Building a superpotential for a power-law potential in two dimensions, one function at a time

In the continuum in two dimensions, H = −∇² + V(r) (ħ = 1, mass ½), with V(r) = r^(4/3). Bound the lowest level E with m = 0 and with |m| = 2 by factorizing H. Errors are relative to the kinetic energy.

Bounds are rounded outwards (lower ones down, upper ones up). Errors come from the printed numbers, unless stated otherwise.

For m = 0 and any φ(r), let A = d/dr − 1/(2r) + φ. On reduced radial functions H = A†A + L, where L = V + φ′ + φ/r − φ², so E ≥ inf L (Barta), as A†A ≥ 0. If the solution of Au = 0 has a finite norm and energy, it gives the upper bound ⟨L⟩. Maximizing inf L is a convex problem. Of 33 candidate terms, each step adds the one that does best and can be rounded and proved in interval arithmetic, with near ties going to the shorter formula. A few of the others, picked by rank, are compared with it, using unrounded and uncertified optima. The tables give each step's bounds, L at a few radii, and the time to round and prove the lower bound. Errors are measured from the middle of the node count's interval.

1. Alone, r e^(−0.2r) leaves an error of 6.9%. Using r/√(4 + r²) instead would make it 1.7 times as large, and using r^(2/3) instead would make it 2.9 times as large. With φ = 0.93r e^(−0.2r), L = r^(4/3) + 1.86e^(−0.2r) − 0.186r e^(−0.2r) − 0.8649r²e^(−0.4r) ≥ 1.789, tightest at r ≈ 1.1.
2. Adding r e^(−0.25r²) removes 87% of the error. That gain would be 94% as large with r/(4 + r²), under 1% with √(5 + r) and under 1% with a constant. With φ = 1.115r e^(−0.2r) − 0.168r e^(−0.25r²), L = r^(4/3) + 2.23e^(−0.2r) − 0.223r e^(−0.2r) − 1.243225r²e^(−0.4r) − 0.336e^(−0.25r²) + 0.084r²e^(−0.25r²) + 0.37464r²e^(−0.05r(4 + 5r)) − 0.028224r²e^(−0.5r²) ≥ 1.8335, tightest at r ≈ 0.75.
3. Adding r e^(−4r²) removes 41% of the error. That gain would be 88% as large with r/(0.25 + r²), under 1% with 1/r and under 1% with a constant. With φ = 1.115r e^(−0.2r) − 0.169r e^(−0.25r²) − 0.01r e^(−4r²), φ′ = 0.223(5 − r)e^(−0.2r) + 0.0845(r² − 2)e^(−0.25r²) + 0.01(8r² − 1)e^(−4r²) and L ≥ 1.8362, tightest at r ≈ 0.35, 0.85 and 1.9.

A validated node count gives 1.84010 < E < 1.84011, with a kinetic energy near 0.736.
step | lower | error | upper | error | L(0.08) | L(0.46) | L(0.95) | L(1.6) | L(3) | time
1 | 1.789 | 6.9% | u ∉ L² | – | 1.845 | 1.821 | 1.792 | 1.838 | 2.697 | 10 ms
2 | 1.8335 | 0.90% | u ∉ L² | – | 1.8711 | 1.8380 | 1.8348 | 1.8368 | 2.0499 | 30 ms
3 | 1.8362 | 0.53% | u ∉ L² | – | 1.8502 | 1.8368 | 1.8365 | 1.8383 | 2.0512 | 60 ms

Refitting without one term multiplies the final unrounded error by 81 (r e^(−0.2r)), 13 (r e^(−0.25r²)) and 1.7 (r e^(−4r²)). At step 3 the dual optimum (uncertified), the lowest-energy distribution that these terms can't rule out, puts probabilities 0.197, 0.537 and 0.266 at r ≈ 0.318, 0.878 and 1.87. Its ⟨r⟩ ≈ 1.03 and ⟨V⟩ ≈ 1.11 compare with the true 1.03 and 1.10.

For |m| = 2, L = V + φ′ + 5φ/r − φ².

1. Alone, r^(2/3) leaves an error of 6.2%. Using r/(25 + r²) instead would make it 1.1 times as large, and using r e^(−0.04r²) instead would make it 1.3 times as large. With φ = 0.8r^(2/3), L = 68/(15r^(1/3)) + 0.36r^(4/3) ≥ 4.5, tightest at r ≈ 2.0. Here u = r^(5/2) exp(−0.48r^(5/3)).
2. Adding r e^(−r) removes 94% of the error. That gain would be 96% as large with r/(1 + r²). With φ = 0.88r^(2/3) − 0.47r e^(−r), L = 374/(75r^(1/3)) + 0.2256r^(4/3) − 2.82e^(−r) + 0.47r e^(−r) + 0.8272r^(5/3) e^(−r) − 0.2209r²e^(−2r) ≥ 4.608, tightest at r ≈ 1.3 and 2.5. Here u = r^(5/2) exp(−0.528r^(5/3) − 0.47e^(−r) − 0.47r e^(−r)).
3. Adding r/√(0.25 + r²) removes 62% of the error. That gain would be 50% as large with r e^(−0.04r²). With φ = r^(2/3) − 0.08r e^(−r) − 0.3054r/√(0.25 + r²), L = 17/(3r^(1/3)) − 1.8324/√(0.25 + r²) + 0.6108r^(5/3)/√(0.25 + r²) − 0.09326916r²/(0.25 + r²) + 0.3054r²/(0.25 + r²)^(3/2) − 0.48e^(−r) + 0.08r e^(−r) + 0.16r^(5/3) e^(−r) − 0.048864r²e^(−r)/√(0.25 + r²) − 0.0064r²e^(−2r) ≥ 4.6124, tightest at r ≈ 1.1 and 2.3.

A validated node count gives 4.6151388 < E < 4.6151389, with a kinetic energy near 1.85.
step | lower | error | upper | error | L(0.7) | L(1.4) | L(2.1) | L(2.8) | L(4) | time
1 | 4.5 | 6.2% | 4.6207 | 0.30% | 5.33 | 4.62 | 4.51 | 4.64 | 5.14 | 7 ms
2 | 4.608 | 0.39% | 4.615223 | 0.0045% | 4.719 | 4.6088 | 4.6105 | 4.6103 | 4.7082 | 30 ms
3 | 4.6124 | 0.15% | 4.615150 | 0.00060% | 4.6358 | 4.6139 | 4.6129 | 4.6146 | 4.6482 | 50 ms

At step 2 the dual optimum (uncertified), the lowest-energy distribution that these terms can't rule out, puts probabilities 0.34 and 0.66 at r ≈ 1.29 and 2.54. Its ⟨r⟩ ≈ 2.12 and ⟨V⟩ ≈ 2.76 compare with the true 2.11 and 2.77.